A Robin wall in a cubic potential

A particle on x > 0, with ψ′(0) = 2ψ(0), has H = −d²/dx² + V with V = 9x³ (ħ²/2m = 1). Enclose its lowest energy E₀.

Bounds are rounded outwards (lower ones down, upper ones up). Gaps and percentages come from the rounded numbers as printed.

The energy is ∫(ψ′² + Vψ²) + 2ψ(0)². Completing the square with any W gives ∫((ψ′ + Wψ)² + Uψ²), with U = V + W′ − W², plus a boundary term. The boundary term is (W(0) + 2)ψ(0)², so W(0) = −2 gives E₀ ≥ inf U.

With W = ax − 2, inf U is largest near a = 5.24. For W = 5x − 2, U = 9x³ + 5 − (25x² − 20x + 4), and
  U − 1 = 9x³ − 25x² + 20x = 9x(x − 25/18)² + 95x/36 ≥ 0
so E₀ ≥ 1.

With W = ax/(x + 2) − 2, inf U is largest near a = 14.8. For W = 29x/(2(x + 2)) − 2, U = 9x³ + 29/(x + 2)² − (25x − 8)²/(4(x + 2)²), and
  (x + 2)²(U − 13/4) = 9x⁵ + 36x⁴ + 36x³ − 319x²/2 + 87x = x²(x − 1)²(9x + 54) + 135x(x − 4/5)² + 5x²/2 + 3x/5 ≥ 0
so E₀ ≥ 13/4 = 3.25.

Upper bound. In this form of the energy a trial state needs no condition at 0. Take ψ = (1 + 7x)φ with φ = e^(−3x), so that ψ′/φ = 4 − 21x. Averaging over the normalized φ², ⟨xⁿ⁺¹⟩/⟨xⁿ⟩ = (n + 1)/6, so ⟨x⟩ = 1/6, ⟨x²⟩ = 1/18, ⟨x³⟩ = 1/36, ⟨x⁴⟩ = 1/54 and ⟨x⁵⟩ = 5/324. Then
  norm = ⟨49x² + 14x + 1⟩ = 49/18 + 7/3 + 1 = 109/18
  kinetic = ⟨441x² − 168x + 16⟩ = 49/2 − 28 + 16 = 25/2
  potential = ⟨441x⁵ + 126x⁴ + 9x³⟩ = 245/36 + 7/3 + 1/4 = 169/18
Also ψ(0)²/∫φ² = 6, so E₀ ≤ (25/2 + 169/18 + 12)/(109/18) = 610/109 < 5.60.

Take ψ = (1 + 5x + 24x²)φ with φ = e^(−4x), so that ψ′/φ = −96x² + 28x + 1. Averaging over the normalized φ², ⟨xⁿ⁺¹⟩/⟨xⁿ⟩ = (n + 1)/8, so ⟨x⟩ = 1/8, ⟨x²⟩ = 1/32, ⟨x³⟩ = 3/256, ⟨x⁴⟩ = 3/512, ⟨x⁵⟩ = 15/4096, ⟨x⁶⟩ = 45/16384 and ⟨x⁷⟩ = 315/131072. Then
  norm = ⟨576x⁴ + 240x³ + 73x² + 10x + 1⟩ = 27/8 + 45/16 + 73/32 + 5/4 + 1 = 343/32
  kinetic = ⟨9216x⁴ − 5376x³ + 592x² + 56x + 1⟩ = 54 − 63 + 37/2 + 7 + 1 = 35/2
  potential = ⟨5184x⁷ + 2160x⁶ + 657x⁵ + 90x⁴ + 9x³⟩ = 25515/2048 + 6075/1024 + 9855/4096 + 135/256 + 27/256 = 87777/4096
Also ψ(0)²/∫φ² = 8, so E₀ ≤ (35/2 + 87777/4096 + 16)/(343/32) < 5.13.

So 3.25 ≤ E₀ ≤ 5.13, a gap of 38% of the zero-point energy. Numerically (uncertified) E₀ ≈ 4.936. On the same scale the lower bounds 1.00 and 3.25 miss it by 80% and 34%, and the upper bounds 5.60 and 5.13 by 13% and 3.9%.